A sum of squares for three coupled anharmonic coordinates

(a) A particle in three dimensions has H = −∇² + V with V = 2x⁴ + x²y²/4 + x²z² + y⁴ + z²/4 (ħ²/2m = 1). E₀ is its lowest energy. Enclose E₀ between a sum of squares and a Gaussian.
(b) As in (a), with V = 2x⁴ + x²y²/4 + x²z² + 2y⁴ + z²/4.
(c) As in (a), with V = 2x⁴ + x²y²/4 + x²z² + 9y⁴ + z²/4.

Bounds are rounded outwards (lower ones down, upper ones up). Gaps and percentages come from the rounded numbers as printed.

(a) For any real vector field W, H = ΣAᵢ†Aᵢ + U with Aᵢ = ∂ᵢ + Wᵢ and U = V + div W − |W|². So E₀ ≥ min U.

W = (x/2, y/2, z/2) has div W = 3/2 and |W|² = x²/4 + y²/4 + z²/4, so
  U = 2x⁴ + x²y²/4 + x²z² + y⁴ − x²/4 − y²/4 + 3/2
    = 2(x² + y²/16 − 1/16)² + (127/128)(y² − 15/127)² + x²z² + 751/508
and E₀ ≥ 751/508 > 1.47.

W = (3x/2, y, z/2) has div W = 3 and |W|² = 9x²/4 + y² + z²/4, so
  U = 2x⁴ + x²y²/4 + x²z² + y⁴ − 9x²/4 − y² + 3
    = 2(x² + y²/16 − 9/16)² + (127/128)(y² − 55/127)² + x²z² + 277/127
and E₀ ≥ 277/127 > 2.18.

Upper bound. Let ψ² be Gaussian with variances (α, β, δ) and mean 0, so that its kinetic energy is 1/(4α) + 1/(4β) + 1/(4δ). Here ⟨V⟩ = 6α² + αβ/4 + αδ + 3β² + δ/4. With α = 1/4, β = 1/3 and δ = 2/3, E₀ ≤ (1 + 3/4 + 3/8) + (3/8 + 1/48 + 1/6 + 1/3 + 1/6) = 51/16 < 3.19.

So 2.18 ≤ E₀ ≤ 3.19, a gap of 32% of the zero-point energy. Numerically (uncertified) E₀ ≈ 3.136. On the same scale the lower bounds 1.47 and 2.18 miss it by 53% and 30%, and the upper by 1.7%.

(b) W = (x/2, y/2, z/2) has div W = 3/2 and |W|² = x²/4 + y²/4 + z²/4, so
  U = 2x⁴ + x²y²/4 + x²z² + 2y⁴ − x²/4 − y²/4 + 3/2
    = 2(x² + y²/16 − 1/16)² + (255/128)(y² − 1/17)² + x²z² + 101/68
and E₀ ≥ 101/68 > 1.48.

W = (4x/3, 4y/3, z/2) has div W = 19/6 and |W|² = 16x²/9 + 16y²/9 + z²/4, so
  U = 2x⁴ + x²y²/4 + x²z² + 2y⁴ − 16x²/9 − 16y²/9 + 19/6
    = 2(x² + y²/16 − 4/9)² + (255/128)(y² − 64/153)² + x²z² + 6673/2754
and E₀ ≥ 6673/2754 > 2.42.

Upper bound. Here ⟨V⟩ = 6α² + αβ/4 + αδ + 6β² + δ/4. With α = 1/4, β = 1/4 and δ = 3/4, E₀ ≤ (1 + 1 + 1/3) + (3/8 + 1/64 + 3/16 + 3/8 + 3/16) = 667/192 < 3.48.

So 2.42 ≤ E₀ ≤ 3.48, a gap of 31% of the zero-point energy. Numerically (uncertified) E₀ ≈ 3.407. On the same scale the lower bounds 1.48 and 2.42 miss it by 57% and 29%, and the upper by 2.1%.

(c) W = (x/2, y/2, z/2) has div W = 3/2 and |W|² = x²/4 + y²/4 + z²/4, so
  U = 2x⁴ + x²y²/4 + x²z² + 9y⁴ − x²/4 − y²/4 + 3/2
    = 2(x² + y²/16 − 1/16)² + (1151/128)(y² − 15/1151)² + x²z² + 6863/4604
and E₀ ≥ 6863/4604 > 1.49.

W = (x, 2y, z/2) has div W = 7/2 and |W|² = x² + 4y² + z²/4, so
  U = 2x⁴ + x²y²/4 + x²z² + 9y⁴ − x² − 4y² + 7/2
    = 2(x² + y²/16 − 1/4)² + (1151/128)(y² − 252/1151)² + x²z² + 6777/2302
and E₀ ≥ 6777/2302 > 2.94.

Upper bound. Here ⟨V⟩ = 6α² + αβ/4 + αδ + 27β² + δ/4. With α = 1/4, β = 1/6 and δ = 2/3, E₀ ≤ (1 + 3/2 + 3/8) + (3/8 + 1/96 + 1/6 + 3/4 + 1/6) = 139/32 < 4.35.

So 2.94 ≤ E₀ ≤ 4.35, a gap of 33% of the zero-point energy. Numerically (uncertified) E₀ ≈ 4.269. On the same scale the lower bounds 1.49 and 2.94 miss it by 65% and 31%, and the upper by 1.9%.